Building Bazley's bound for ¹A₁g, ³T₁u and ¹T₁u in H₆⁴⁺ (regular octahedron, R = 1.25 bohr)

Two electrons move in the continuum around fixed nuclei: H(1) and H(2) are the poles of a regular octahedron with every edge R, and H(3), H(4), H(5) and H(6) go round its equator, where R = 1.25. In atomic units Ĥ = h₁ + h₂ + 1/r₁₂, with h = −∇²/2 − 1/r_H(1) − 1/r_H(2) − 1/r_H(3) − 1/r_H(4) − 1/r_H(5) − 1/r_H(6). Energies omit the nuclear repulsion, 12·1/1.25 + 3·1/1.768 ≈ 11.297. The point group is Oh, with H(1) at (0, 0.88, 0) and the others placed by symmetry. In each of the sectors ¹A₁g (totally symmetric), ³T₁u (transforming like z) and ¹T₁u, the levels are E₀ ≤ E₁ ≤ …, with each multiplet counted once. Which configurations carry the lower bound on E₀?

Bounds are rounded outwards (lower ones down, upper ones up). Gaps and percentages come from the printed numbers.

The states of h below −0.89 are counted by the eigenvalues above 1 of its Birman–Schwinger kernel. Expanding that in 1710 Sturmians, with a bound on the rest, shows that eigenvalue number 30 is at most 0.925, so there are only 29: 3×a₁g + 4×t₁u + 2×eg + 2×t₂g + t₂u + a₂u. Gaussian orbitals |i⟩ approximate those, and a₁g + eg + t₂g more, marked °, allow for correlation. Bounds on their residuals prove h ≥ Σ eᵢ|i⟩⟨i| − 0.89(1 − P), where P projects on all 35. These are the main ones used below, with their radius about the centre of charge and their e:

orbital | √⟨r²⟩ | e
1a₁g | 0.970 | −4.872
1t₁u | 1.33 | −3.296
2a₁g | 2.15 | −2.196
1eg | 1.81 | −2.085
1t₂g | 2.1 | −1.850
2t₁u | 2.8 | −1.598
3a₁g | 3.9 | −1.223
3t₁u | 3.1 | −1.136
2t₂g | 4.0 | −1.055
4t₁u | 4.9 | −0.946
4a₁g° | 2.7 | −0.588
3t₂g° | 2.8 | −0.420

Without repulsion a configuration has its bare energy, the sum of its e. A state with an electron outside P is only known to lie above −4.872 − 0.89 = −5.762, a ceiling on every bound from these orbitals. Bazley's projection restores part of the repulsion: by Cauchy–Schwarz, 1/r₁₂ is at least the operator that is (Q r₁₂ Q)⁻¹ on a set Q of configurations and 0 elsewhere, so that replacement lowers every level. A bound is set either by an eigenvalue of the matrix inside Q or by something left outside. Q starts from the lowest configuration. Each later step adds the lowest one outside if that holds the bound down, and otherwise the one that gains most at that step. The first few give a certificate: with their bare energies D on a diagonal and a rounded matrix M ≥ Q r₁₂ Q, completing squares in D + M⁻¹ − x leaves as many negative ones as there are eigenvalues below x. That is done with the exact M⁻¹ and shown rounded, without terms under 0.0005, and rounding M and x can leave it a little below the table's row for the same configurations. The conclusions use each table's last row, and not these short certificates.

¹A₁g has 4·5/2 (a₁g⊗a₁g) + 4·5/2 (t₁u⊗t₁u) + 3·4/2 (eg⊗eg) + 3·4/2 (t₂g⊗t₂g) + 1·2/2 (t₂u⊗t₂u) + 1·2/2 (a₂u⊗a₂u) = 34 configurations. From above, 32 correlated Gaussians give −8.8026, which leaves 0.9414 to recover from bare (1a₁g)².

added to Q | its bare energy | bound set by | E₀ ≥ | recovered
(1a₁g)² | −4.872 − 4.872 = −9.744 | Q's matrix | −8.952 | 84.1%
(1t₁u)² | −3.296 − 3.296 = −6.592 | Q's matrix | −8.912 | 88.4%
1a₁g 2a₁g | −4.872 − 2.196 = −7.068 | Q's matrix | −8.891 | 90.6%
1t₁u 2t₁u | −3.296 − 1.598 = −4.894 | Q's matrix | −8.883 | 91.5%
1a₁g 4a₁g° | −4.872 − 0.588 = −5.460 | Q's matrix | −8.877 | 92.1%
1a₁g 3a₁g | −4.872 − 1.223 = −6.095 | Q's matrix | −8.867 | 93.2%
1t₁u 4t₁u | −3.296 − 0.946 = −4.242 | Q's matrix | −8.865 | 93.4%
all 34 |  | Q's matrix | −8.848 | 95.2%

For the first three, with x = −8.892:

rows of M | rows of M⁻¹, to four decimals | diagonal of D + M⁻¹ − x
1.262  −0.355  −0.331 | 0.8675  0.1643  0.1100 | 0.0155
−0.355  1.670  0.305 | 0.1643  0.6458  −0.0662 | 2.9458
−0.331  0.305  2.154 | 0.1100  −0.0662  0.4905 | 2.3145

The quadratic form is about 2.946(v₂ + 0.056v₁ − 0.022v₃)² + 2.313(v₃ + 0.049v₁)² + 0.0007v₁². Outside Q nothing is below 1a₁g 3a₁g at −6.095, so E₀ ≥ −8.892, against the table's −8.891.

³T₁u has 4·4 (a₁g⊗t₁u) + 4·3 (t₁u⊗eg) + 4·3 (t₁u⊗t₂g) + 3·1 (eg⊗t₂u) + 3·1 (t₂g⊗t₂u) + 3·1 (t₂g⊗a₂u) = 49 configurations. From above, 64 correlated Gaussians give −7.5259, which leaves 0.6421 to recover from bare 1a₁g 1t₁u.

added to Q | its bare energy | bound set by | E₀ ≥ | recovered
1a₁g 1t₁u | −4.872 − 3.296 = −8.168 | Q's matrix | −7.590 | 90.0%
1t₁u 2a₁g | −3.296 − 2.196 = −5.492 | Q's matrix | −7.578 | 91.9%
1a₁g 2t₁u | −4.872 − 1.598 = −6.470 | Q's matrix | −7.571 | 93.0%
1t₁u 1eg | −3.296 − 2.085 = −5.381 | Q's matrix | −7.567 | 93.6%
1t₁u 1t₂g | −3.296 − 1.850 = −5.146 | Q's matrix | −7.563 | 94.2%
1t₁u 4a₁g° | −3.296 − 0.588 = −3.884 | Q's matrix | −7.560 | 94.7%
1t₁u 3a₁g | −3.296 − 1.223 = −4.519 | Q's matrix | −7.556 | 95.3%
all 49 |  | Q's matrix | −7.545 | 97.0%

For the first three, with x = −7.572:

rows of M | rows of M⁻¹, to four decimals | diagonal of D + M⁻¹ − x
1.729  −0.320  −0.284 | 0.6011  0.0742  0.0551 | 0.0051
−0.320  2.444  0.200 | 0.0742  0.4207  −0.0223 | 2.5007
−0.284  0.200  2.831 | 0.0551  −0.0223  0.3603 | 1.4623

The quadratic form is about 2.501(v₂ + 0.030v₁ − 0.009v₃)² + 1.462(v₃ + 0.038v₁)² + 0.0008v₁². Outside Q nothing is below 1a₁g 3t₁u at −6.008, so E₀ ≥ −7.572, against the table's −7.571.

¹T₁u has 4·4 (a₁g⊗t₁u) + 4·3 (t₁u⊗eg) + 4·3 (t₁u⊗t₂g) + 3·1 (eg⊗t₂u) + 3·1 (t₂g⊗t₂u) + 3·1 (t₂g⊗a₂u) = 49 configurations. From above, 64 correlated Gaussians give −7.2672, which leaves 0.9008 to recover from bare 1a₁g 1t₁u.

added to Q | its bare energy | bound set by | E₀ ≥ | recovered
1a₁g 1t₁u | −4.872 − 3.296 = −8.168 | Q's matrix | −7.410 | 84.1%
1a₁g 2t₁u | −4.872 − 1.598 = −6.470 | Q's matrix | −7.391 | 86.3%
1t₁u 1eg | −3.296 − 2.085 = −5.381 | Q's matrix | −7.375 | 88.0%
1t₁u 1t₂g | −3.296 − 1.850 = −5.146 | Q's matrix | −7.363 | 89.4%
1t₁u 3t₂g° | −3.296 − 0.420 = −3.716 | Q's matrix | −7.358 | 89.9%
1t₁u 2t₂g | −3.296 − 1.055 = −4.351 | Q's matrix | −7.351 | 90.7%
1a₁g 4t₁u | −4.872 − 0.946 = −5.818 | Q's matrix | −7.346 | 91.3%
all 49 |  | Q's matrix | −7.332 | 92.8%

For the first three, with x = −7.375:

rows of M | rows of M⁻¹, to four decimals | diagonal of D + M⁻¹ − x
1.318  −0.352  −0.254 | 0.8057  0.0969  0.1092 | 0.0127
−0.352  2.812  0.101 | 0.0969  0.3680  −0.0070 | 1.2730
−0.254  0.101  1.784 | 0.1092  −0.0070  0.5765 | 2.5705

The quadratic form is about 2.570(v₃ + 0.042v₁ − 0.003v₂)² + 1.273(v₂ + 0.076v₁)² + 0.0006v₁². Outside Q nothing is below 1a₁g 3t₁u at −6.008, so E₀ ≥ −7.375.

Taking out of the full Q every configuration with an orbital of one symmetry lowers the bounds by:

orbitals | ¹A₁g | ³T₁u | ¹T₁u
a₁g | 0.896 (to bare (1a₁g)²) | 0.623 (to bare 1a₁g 1t₁u) | 0.836 (to bare 1a₁g 1t₁u)
t₁u | 0.048 | 0.623 (to bare 1a₁g 1t₁u) | 0.836 (to bare 1a₁g 1t₁u)
t₂g | 0.004 | 0.009 | 0.025
eg | 0.005 | 0.007 | 0.025
t₂u | under 0.001 | under 0.001 | 0.001
a₂u | under 0.001 | under 0.001 | under 0.001

The full bounds took 56 s. In the vector that attains each (uncertified), the slack comes from the projected repulsion and from replacing h by e. Those two parts reach from the unrounded bound up to that vector's own true energy, and so need not add up to the gap to the Gaussians' upper bound. That gap is also given relative to the ionization energy (the ion's ground energy, from a separate trial function, less this level's upper bound: −4.871 + 8.802 = 3.931 for ¹A₁g, −4.871 + 7.525 = 2.654 for ³T₁u, −4.871 + 7.267 = 2.396 for ¹T₁u).

sector | leading weights | true − projected repulsion | ⟨h₁ + h₂⟩ − bare | gap
¹A₁g | (1a₁g)² 0.988, 1a₁g 2a₁g 0.0051, (1t₁u)² 0.0048 | 0.9148 − 0.8602 = 0.0546 | 0.0016 | 0.0454 (1.2%)
³T₁u | 1a₁g 1t₁u 0.995, 1a₁g 2t₁u 0.0021, 1t₁u 2a₁g 0.0013 | 0.6310 − 0.6112 = 0.0198 | 0.0019 | 0.0191 (0.72%)
¹T₁u | 1a₁g 1t₁u 0.985, 1a₁g 2t₁u 0.0091, 1t₁u 1eg 0.0025 | 0.8892 − 0.8030 = 0.0862 | 0.0021 | 0.0648 (2.7%)